Two bosons in a triple well, in one dimension

Two bosons (ħ = m = 1) move in the continuum on the whole line, in the potential v(x) = −4.5/cosh²(x + 2.5) − 5/cosh²(x) − 5/cosh²(x − 2.5). They have the Gaussian repulsion w(r) = exp(−r²). E is the lowest level, and E′ the second level.

Bounds, including those on v, orbital energies and Onsager's cost, are rounded outwards (lower ones down, upper ones up). Gaps come from the printed numbers.

Cutting the line at ±6 with Neumann conditions can only lower E, and v ≥ −0.019 outside. With one or two particles out there, their repulsion dropped and the rest bounded as below, the energy is at least −4.097 − 0.019 = −4.116 or −2 × 0.019 = −0.038. So a lower bound for |x| < 6 holds on the whole line, up to −4.116.

Inside the cuts, orbitals 1 to 4 have energies of at least −4.097, −3.836, −3.450, −2.299. Dropping w gives E ≥ −2 × 4.097 = −8.194.

Onsager: w is positive definite, so the two particles with countercharges 0.2, 0.8 and 0.6 at −2.5, 0 and 2.5 have energy ≥ 0, self-terms included. In place of their repulsion, v gains 0.2w(|x + 2.5|) + 0.8w(|x|) + 0.6w(|x − 2.5|), at a cost of ½(2 + 0.2² + 0.8² + 0.6²)w(0) + 0.64w(2.5) + 0.12w(5) ≤ 1.522. The new levels inside the cuts give E ≥ −2 × 3.517 − 1.522 = −8.556, worse than dropping w.

A preliminary trial state gives E ≤ −7.94. Bazley's inequality w ≥ P[P(w + c)⁻¹P]⁻¹P − c holds for any projection P and shift c > 0. If P keeps the orbital products with energy under the cutoff −7.94 + c, all others stay at or above −7.94, and a finite matrix gives the bound. For the orbitals (1,1) alone, ⟨w⟩ ≈ 0.501 would become 1/1.691 − 0.3 ≈ 0.291 at c = 0.3. The cutoff −7.64 keeps (1,1), (1,2) and (2,2), where 1/(w + 0.3) ≈ [[1.691, −0.590, −0.504], [−0.590, 2.075, 0.701], [−0.504, 0.701, 1.717]]. From unrounded entries and orbital energies, H becomes [[−7.808, 0.147, 0.141], [0.147, −7.642, −0.198], [0.141, −0.198, −7.267]], which gives −7.967. The final trial state's main configurations in the first eight orbitals have these uncertified weights.
orbitals | energy | in that matrix's lowest state | in the final trial state
(1,1) | −2 × 4.097 = −8.194 | 0.6092 | 0.5588
(1,2) | −4.097 − 3.836 = −7.933 | 0.2942 | 0.3198
(2,2) | −2 × 3.836 = −7.672 | 0.0966 | 0.1075
(1,3) | −4.097 − 3.450 = −7.547 | left out | 0.0109
(1,4) | −4.097 − 2.299 = −6.396 | left out | 0.0015
(2,3) | −3.836 − 3.450 = −7.286 | left out | 0.0005
(4,4) | −2 × 2.299 = −4.598 | left out | 0.0003
all others | – | under 0.0005 | 0.0007

Rayleigh–Ritz with walls at ±6 gives upper bounds, and gaps are relative to w's effect, 0.246.
c | cutoff | Neumann states | lower | upper | gap | time
0.3 | −7.64 | 3 | −7.967 | −7.935 | 13% | 40 ms
2 | −5.94 | 8 | −7.9496 | −7.9459 | 1.5% | 40 ms
5 | −2.94 | 30 | −7.94827 | −7.94810 | 0.069% | 50 ms
10 | 2.06 | 90 | −7.948229 | −7.948213 | 0.0065% | 60 ms
So −7.948229 ≤ E ≤ −7.948213. Removing one particle leaves one particle in [−4.09661, −4.09660], costing 3.851603 to 3.851629.

The same method encloses the other states.
state | bound without w (inside the cuts) | main orbitals and weight | lower | upper | minus E
second level | −7.933 | (1,3), 49% | −7.5873446 | −7.5873420 | [0.3608684, 0.3608870]
third level | −7.672 | (1,3), 32% | −7.3626534 | −7.3626503 | [0.5855596, 0.5855787]

Other repulsions give:
w | E | E′ − E
0.1 exp(−r²) | [−8.14584, −8.14583] | [0.25081, 0.25083]
0.25 exp(−r²) | [−8.08627, −8.08625] | [0.24844, 0.24847]
0.5 exp(−r²) | [−8.01753, −8.01752] | [0.28079, 0.28082]
1.5 exp(−r²) | [−7.91211, −7.91210] | [0.37736, 0.37738]